Cutting planes from counting electrons and coupling spins: 7 electrons in 6 orbitals of the phenoxy radical with its C7–H12 bond stretched to 1.70 Å

The phenoxy radical (C₆H₅O, SMILES [O]c1ccccc1, with its heavy atoms numbered from the left), with its C7–H12 bond stretched from 1.08 to 1.70 Å. Bond lengths in Å: O–C2 1.24; C2–C3 1.45; C3–C4 1.37. We keep 7 electrons in 6 localized ROHF/6-31G orbitals of the doublet, and freeze the other 42. Filled in the mean field: 1 = sp(O), 2 = σ(C7–H12), 3 = π(O–C2). Half filled: 4 = p(O). Empty: 5 = π*(C2–C3–C4), 6 = σ*(C7–H12).

H = Σ h_pq E_pq + ½ Σ (pq|rs)(E_pq E_rs − δ_qr E_ps), where E_pq = a_p†a_q + b_p†b_q, and a and b annihilate up and down electrons. Our bounds are for this finite model, defined by these rounded integrals, with h_pq = h_qp, (pq|rs) = (qp|rs) = (rs|pq) and all others zero. All energies are in millihartree.
h11 = −3368, h22 = −2071, h33 = −2416, h44 = −2547, h55 = −1370, h66 = −1711, h12 = −8, h16 = −17, h26 = −162, h34 = −497, h35 = −102, h45 = 254
(11|11) = 881, (11|22) = 188, (11|33) = 371, (11|44) = 571, (11|55) = 229, (11|66) = 184, (22|22) = 525, (22|33) = 236, (22|44) = 212, (22|55) = 177, (22|66) = 523, (33|33) = 405, (33|44) = 373, (33|55) = 321, (33|66) = 239, (44|44) = 496, (44|55) = 270, (44|66) = 213, (55|55) = 426, (55|66) = 182, (66|66) = 559
(13|13) = 23, (14|14) = 83, (15|15) = 6, (23|23) = 3, (24|24) = 3, (26|26) = 165, (34|34) = 106, (35|35) = 51, (36|36) = 3, (45|45) = 39, (46|46) = 2
(11|12) = 6, (11|16) = 13, (11|26) = 13, (11|34) = 205, (11|35) = −12, (11|45) = −98, (22|12) = −3, (22|16) = −4, (22|26) = 9, (22|34) = −21, (22|35) = 26, (22|45) = −15, (33|16) = 2, (33|26) = 48, (33|34) = 32, (33|35) = 45, (33|45) = −30, (44|12) = 2, (44|16) = 6, (44|26) = 33, (44|34) = 136, (44|35) = −4, (44|45) = −65, (55|12) = −1, (55|26) = 34, (55|34) = −32, (55|35) = −17, (55|45) = 43, (66|12) = −4, (66|16) = −5, (66|26) = 2, (66|34) = −26, (66|35) = 27, (66|45) = −14
(12|26) = −2, (12|34) = 2, (12|35) = −1, (12|45) = −1, (13|14) = 43, (13|15) = −10, (14|15) = −22, (14|23) = 1, (14|24) = −1, (16|26) = −2, (16|34) = 4, (16|45) = −2, (23|24) = −3, (23|36) = 3, (23|46) = −2, (24|36) = −2, (24|46) = 2, (26|34) = −19, (26|35) = 9, (26|45) = −1, (34|35) = −11, (34|45) = −45, (35|45) = −21, (36|46) = −2

How far can a lower bound on the energy E of the lowest doublet be raised by linear inequalities that can be derived by hand, with no new matrix conditions? The variational 2-RDM (two-electron reduced density matrix) lower bound, or bootstrap, is a semidefinite program. Its unknowns are the one- and two-body moments (expectation values), and it minimizes ⟨H⟩ under conditions that the true state meets. The moments that it finds, the minimizer, need not be those of any state. They can be taken real, and averaged over spin rotations and the changes of orbitals' signs that leave H unchanged. For an open shell, averaging over rotations makes the program smaller but the bound weaker. We start with the sum rules ⟨N⟩ = 7, ⟨E_pq N⟩ = 7⟨E_pq⟩ and ⟨S²⟩ = ¾, and with ⟨O†O⟩ ≥ 0 for every O that removes two electrons (the P condition), adds two (Q) or moves one (G). At each step we try several further conditions, and keep the cheapest that gains at least two thirds as much as the best.

For orbital 1, say, α1 = a1†a1, β1 = b1†b1, α1′ = 1 − α1, n1 = E11, m1 = 2 − n1, q1 = n1 − 1, S1 is its spin, and z1, s1 and d1 project on zero, single and double occupation. A configuration lists the number of electrons in each orbital. The upper bound comes from a trial state, here the lowest doublet eigenvector, at −11242.948. Its main configurations, with their weights rounded down, are 222100 93.8%, 202102 4.0%, 221110 1.1%, 222010 0.33%, 220120 0.24%, 221200 0.07%. Numbers are computed in floating point unless they are called proved. Proved bounds are rounded outwards. Unproved energies and gains can be off by 1 in their last digit, as we round them so that they add up. Working uses the printed numbers, an expectation value given without working uses the unrounded moments, and a 0 may be a small number rounded.

Step 1. P, Q and G give −11245.523, which leaves a gap of 2.575. We show a few of the moments, rounded, in units of 10⁻⁴. We mostly pick ones that differ a lot from the trial state's, or that a test below depends on.
moment | meaning | trial state | minimizer
z3 | π(O–C2) empty | 28 | 90
m3n5 | holes in π(O–C2) times electrons in π*(C2–C3–C4) | 238 | 357
n5n6 | electrons in π*(C2–C3–C4) times electrons in σ*(C7–H12) | 20 | 188
S2·S4 | spin correlation of σ(C7–H12) and p(O) | −1 | 148
S2·S5 | spin correlation of σ(C7–H12) and π*(C2–C3–C4) | 0 | 1
S4·S5 | spin correlation of p(O) and π*(C2–C3–C4) | −58 | −89
E53² | a pair from π(O–C2) to π*(C2–C3–C4) | −996 | −1220
Against the trial state, the minimizer changes the terms of H that move no electrons by +4.53. Among the others, it saves most on moving a pair from π(O–C2) to π*(C2–C3–C4) (−1.14), then an electron from π(O–C2) to π*(C2–C3–C4) (−1.10), then an electron from π(O–C2) to p(O) (−0.98).

To find the numbered tests, we scan thousands of simple inequalities at the minimizer, and pick a few that it breaks, favouring short ones with a large estimated gain.

(1) While σ(C7–H12) holds one electron, the other orbitals have spin 0 or 1, to make ½ in all. Then S2·S = ½(S² + S2² − (S − S2)²) is ¾ or −¼. So S2·S ≤ ¾ s2.
⟨S2·S⟩ = ⟨¾ s2 + S1·S2 + S2·S3 + S2·S4 + S2·S5 + S2·S6⟩ = ¾(22) + 1 + (−4) + 148 + 1 + (−9) = 153.5
⟨¾ s2 − S2·S⟩ = ¾(22) − 153.5 = −137, which is impossible. The trial state gives 8.2.

(2) X = α4 + α5 − α3′ takes integer values, so X(X − 1) ≥ 0.
⟨½X(X − 1)⟩ = ⟨α3′ − α3′α4 − α3′α5 + α4α5⟩ = 99 − 83 − 88 + 16 = −56, which is impossible. The trial state gives 0.8.

(3) The spin of p(O) can couple to π(O–C2) only while that holds one electron, and S3·S4 is −¾ in a singlet and ¼ in a triplet. So S3·S4 ≥ −¾ s3.
⟨¾ s3 + S3·S4⟩ = ¾(19) + (−90) ≈ −76, which is impossible. The trial state gives 43. Mixing in 76/119 ≈ 64% of the trial state would repair it, so alone it can close at most that much of the gap.

A condition's cost is its number of Lagrange multipliers: one for an equation or inequality, and r(r + 1)/2 for each spin block with r rows, which makes 2034 for P, Q and G. Its gain is the rise in the bound when we add it and solve again.
condition | cost | gain
(1) alone | 1 | 0.088
(2) alone | 1 | 1.173
(3) alone | 1 | 0.388
(1) for every choice of orbitals | 6 | 0.918
(2) for every choice of orbitals | 20 | 1.177
(3) for every choice of orbitals | 30 | 0.431
We keep (2) alone, and the gap falls to 1.402.

Step 2.
moment | meaning | trial state | minimizer
z2 | σ(C7–H12) empty | 415 | 424
S2·S4 | spin correlation of σ(C7–H12) and p(O) | −1 | 141
S4·S6 | spin correlation of p(O) and σ*(C7–H12) | −1 | −125
E53² | a pair from π(O–C2) to π*(C2–C3–C4) | −996 | −1202
E64² | a pair from p(O) to σ*(C7–H12) | 1 | 16

(4) X = β2′ + β4 − α2′ takes integer values, so X(X − 1) ≥ 0.
⟨½X(X − 1)⟩ = ⟨α2′ − α2′β2′ − α2′β4 + β2′β4⟩ = 430 − 424 − 267 + 173 = −88, which is impossible. The trial state gives 5.7.

(5) Let F be the part of H on π(O–C2), p(O) and π*(C2–C3–C4), with the mean field of electrons outside (2 in orbital 1, 2 in orbital 2), which makes h33 = −1228, h44 = −1067, h55 = −564, h34 = −169, h35 = −64 and h45 = 50.
Diagonalizing it for each number of electrons and spin that can occur there, and rounding down to eighths, shows that F is at least: (0, 0) 0, (1, ½) −1335.75, (2, 0) −2176.125, (2, 1) −2032, (3, ½) −2487.375, (3, 3/2) −2091, (4, 0) −2444.375, (4, 1) −2228, (5, ½) −1882.25, (6, 0) −927.
With X = n3 + n4 + n5 − 3 and T = S3 + S4 + S5, it follows that F ≥ L = −2528.625 − 134 X + 218 X² + 55 T². This is a subsystem constraint.
As plain numbers, the minimizer has ⟨F⟩ = −2487.41, ⟨X⟩ = 0.0004, ⟨X²⟩ = 0.0016 and ⟨T²⟩ = 0.7488, so ⟨F − L⟩ = −2487.41 + 2528.625 + 134(0.0004) − 218(0.0016) − 55(0.7488) ≈ −0.26, which is impossible. The trial state gives 0.36. So alone it can close at most 0.26/0.62 ≈ 42% of the gap.

(6) An orbital that is empty or doubly occupied acts as a spin ½ (Anderson's pseudospin), which adding a pair flips. W = ¼[(n4 − 1)(n6 − 1) + (E46² + E64²)] is a product of the pseudospins of p(O) and σ*(C7–H12). It is ¼ or −¾ if neither is singly occupied, and otherwise 0. So W ≤ ¼(1 − s4).
⟨¼(1 − s4) − W⟩ = ⟨¼ + ¼ q4 − ¼ s4 − ¼ q4n6 − ½ E64²⟩ = 2500 + ¼(−27) − ¼(9948) − ¼(20) − ½(16) = −6.75, which is impossible. The trial state gives 7.8. So alone it can close at most 6.75/14.55 ≈ 46% of the gap.

condition | cost | gain
(4) alone | 1 | 0.027
(5) alone | 1 | 0.083
(6) alone | 1 | 0.006
(1) for every choice of orbitals | 6 | 0.025
(4) for every choice of orbitals | 30 | 0.027
(6) for every choice of orbitals | 30 | 0.006
(3) for every choice of orbitals | 30 | 0.025
The last addition has cut the gain of (1) for every choice of orbitals from 0.918 to 0.025. We keep (5) alone, and the gap falls to 1.319.

Step 3. The unit is now 10⁻⁵.
moment | meaning | trial state | minimizer
z2 | σ(C7–H12) empty | 4154 | 4256
m2n6 | holes in σ(C7–H12) times electrons in σ*(C7–H12) | 16717 | 17196
S2·S4 | spin correlation of σ(C7–H12) and p(O) | −9 | 1494
S4·S6 | spin correlation of p(O) and σ*(C7–H12) | −7 | −1338
E53² | a pair from π(O–C2) to π*(C2–C3–C4) | −9959 | −12371

(7) X = n6 − m2, the electrons in σ(C7–H12) and σ*(C7–H12) less 2, takes integer values, so X² ≥ X.
⟨X⟩ = ⟨n6 − m2⟩ = 8650 − 8630 = 20
⟨X²⟩ = ⟨m2 + n6 + 2 z2 + 2 d6 − 2 m2n6⟩ = 8630 + 8650 + 2(4256) + 2(4301) − 2(17196) = 2
⟨½X(X − 1)⟩ = ½(2) − ½(20) = −9, which is impossible. The trial state gives 0.5.

(8) Let T = S2 + S5, the spin of σ(C7–H12) and π*(C2–C3–C4), and R = S − T. They must couple to spin ½, so T·S = ½(S² + T² − R²) is 0 if T² = 0, and otherwise has these ranges: T² = ¾, −¼ to ¾; T² = 2, −½ to 1. So T² − T·S ≥ 0.
⟨T·R⟩ = ⟨S1·S2 + S2·S3 + S2·S4 + S2·S6 + S1·S5 + S3·S5 + S4·S5 + S5·S6⟩ = −1 + (−96) + 1494 + (−48) + (−2) + 235 + (−438) + 16 = 1160
With T·S = T² + T·R, ⟨T² − T·S⟩ = ⟨−T·R⟩ = −1160, which is impossible. The trial state gives 361. So alone it can close at most 1160/1521 ≈ 76% of the gap.

A triangle inequality says that the probabilities of an occupation pattern on three spin orbitals and of its opposite have a nonnegative sum.
condition | cost | gain
(7) alone | 1 | 0.005
(8) alone | 1 | 0.020
(4) alone | 1 | 0.027
(7) and (8) | 2 | 0.022
(7) for every choice of orbitals | 15 | 0.005
(8) for every choice of orbitals | 15 | 0.033
(4) for every choice of orbitals | 30 | 0.027
all triangle inequalities | 440 | 0.033
We keep (4) alone, and the gap falls to 1.292.

In one more step we solve with 3 conditions, but the one that we would keep narrows the gap by under 1%. We stop without it.

Erdahl's T1 condition is ⟨O†O + OO†⟩ ≥ 0 for any sum O of products of three annihilators. The three-body terms cancel. T2 is like T1, but for products of a creator followed by two annihilators. T2′ extends T2 by letting each of its two squares add its own single annihilators, on any of the same orbitals, to O.
These three additions cost 3, and close 50% of the gap. Leaving out each addition in turn would lose 1.185, 0.083 and 0.027. For comparison, P, Q and G would leave 0.369 with all of T1 at a cost of 2695, or 0.038 with all of T2′ at a cost of 30201. On top of all of T2′, our inequalities would add next to nothing.

For the member of the multiplet with Sz = S, which S₊ annihilates, instead of the average over rotations, P, Q and G alone would cost 5772 and leave an energy gap of 0.288.

For the conditions that we kept, the Lagrange multipliers write H as a constant plus terms with nonnegative expectation values (a sum-of-squares certificate, too long to print). Rounding them and the trial state, checking in exact arithmetic and rounding the result outwards proves −11244.240 ≤ E ≤ −11242.948.
Evaluating the certificate in the trial state shows where the remaining gap is, rounded so as to add up: 0.065 in P, 0.170 in Q, 0.839 in G, 0.038 in (2), 0.177 in (5) and 0.003 in (4).